Casimir bounds for Fe₆Cu₅ as an 11-site fragment of the simple cubic lattice

Sites 1, 2, 4, 7, 9 are Cu²⁺ (s = 1/2); sites 3, 5, 6, 8, 10, 11 are Fe³⁺ (s = 5/2). H = Σ J Sᵢ·Sⱼ over 14 bonds (model values, cm⁻¹):
J = 60 on 1–3, 2–3, 2–6, 3–4, 3–8, 4–10, 5–6, 5–7, 6–8, 7–8, 8–9, 8–10, 9–11, 10–11
Bound E₀, the lowest of its 1,492,992 energies, by splitting H into solvable pieces.

Bounds are rounded outwards (lower ones down, upper ones up). Gaps, the slack and its shares come from the printed numbers.

If H is a sum of pieces, E₀ is at least the sum of their lowest eigenvalues. S(A) sums the spins on the sites A, so S(A)² = Σ s(s+1) + 2Σ Sᵢ·Sⱼ. Two such spins of sizes a and b, coupled to c (written a ⊗ b → c), have S(A)·S(B) = [c(c+1) − a(a+1) − b(b+1)]/2. Images are under (2 4)(5 11)(6 10)(7 9).

Minimizing each bond, E₀ ≥ −9×60×(1/2)×(5/2 + 1) − 5×60×(5/2)×(5/2 + 1) = −3570. That would need S₈·S(3,6,7,9,10) = −3×8.75 − 2×1.75 = −29.75, below its minimum −23.75.

A star is a site with some of its neighbours. A linear program shares the couplings among stars:
  60 S₃·S(1,2,4,8) ≥ −60×(5/2)×(4 + 1) = −750
  60 S₆·S(2,5,8) ≥ −60×(5/2)×(11/2 + 1) = −975; likewise S₁₀·S(4,8,11)
  60 S₇·S(5,8) ≥ −60×(1/2)×(5 + 1) = −180; likewise S₉·S(8,11)
So E₀ ≥ −750 − 2×975 − 2×180 = −3060. Bicliques such as S(2,8)·S(3,6) gain nothing.

Any state's mean energy bounds E₀ from above. A collinear state with 3, 6, 7, 9, 10 down satisfies every bond and gives −5×375 − 9×75 = −2550. In a coupled state Sᵢ acts as gᵢS(A) (projection theorem), with g = 1 at first. Joining A to B adds the energy K times the product S(A)·S(B), where K = Σ J gᵢgⱼ over the bonds between them:
  Align S(2,4,5,8,11) to 17/2: g = 1/17 for s = 1/2 and 5/17 for s = 5/2.
  Align S(6,7,9,10) to 6: g = 1/12 for s = 1/2 and 5/12 for s = 5/2.
  S(2,4,5,8,11) with S(6,7,9,10), 17/2 ⊗ 6 → 5/2: product (8.75 − 80.75 − 42)/2 = −57, K = 2×60×(1/17)×(5/12) + 4×60×(5/17)×(5/12) + 4×60×(1/12)×(5/17) = 650/17, energy −37050/17; g scales by (80.75 − 57)/8.75 = 19/7 and −12/7.
  S₁ with S(2,4…11), 1/2 ⊗ 5/2 → 3: product (12 − 0.75 − 8.75)/2 = 1.25, K = 0, energy 0; g scales by (0.75 + 1.25)/12 = 1/6 and 5/6.
  S(1,2,4…11) with S₃, 3 ⊗ 5/2 → 1/2: product (0.75 − 12 − 8.75)/2 = −10, K = 60×(1/6) + 2×60×(95/714) + 60×(475/714) = 1120/17, energy −11200/17.
So E₀ ≤ −37050/17 − 11200/17 = −48250/17, with S = 1/2.

method | certified E₀ | relative gap to −2945.2
14 bonds | ≥ −3570.0 | 21%
+ 51 stars | ≥ −3060.0 | 3.9%
+ 4 bicliques | ≥ −3060.0 | 3.9%
+ mixtures of S(A)², S(B)², S(A)·S(B) on pairs, ≤ 6 connected sites, stars or bicliques (0.6 s) | ≥ −3060.0 | 3.9%
SDP, ⟨O†O⟩ ≥ 0 for O linear in the spins (31 moments, <0.1 s) | ≥ −4008.4 | 36%
SDP, O quadratic (690 moments, 0.7 s) | ≥ −2950.4 | 0.18%
collinear | ≤ −2550.0 | 13%
coupled | ≤ −2838.2 | 3.6%
matrix-product state (80 multiplets kept, S = 1/2, 1 s) | ≤ −2945.2 | 0

Uncertified ⟨Sᵢ·Sⱼ⟩, averaged over images, in the matrix-product state (coupled state in brackets): −1.66 (−1.67) on 1–3, −1.51 (−1.33) on 2–3, −1.40 (−1.40) on 2–6, −7.04 (−6.65) on 3–8, −7.72 (−6.99) on 5–6, −1.57 (−1.40) on 5–7, −6.66 (−6.99) on 6–8, −1.33 (−1.40) on 7–8. The last split's slack, −2945.2 + 3060 = 114.8, divides among its pieces by how far their means in that state (from unrounded correlations) exceed their minima:
piece | mean | minimum | share with images
60 S₆·S(2,5,8) | −947 | −975 | 49%
60 S₃·S(1,2,4,8) | −703 | −750 | 41%
60 S₇·S(5,8) | −174.2 | −180 | 10%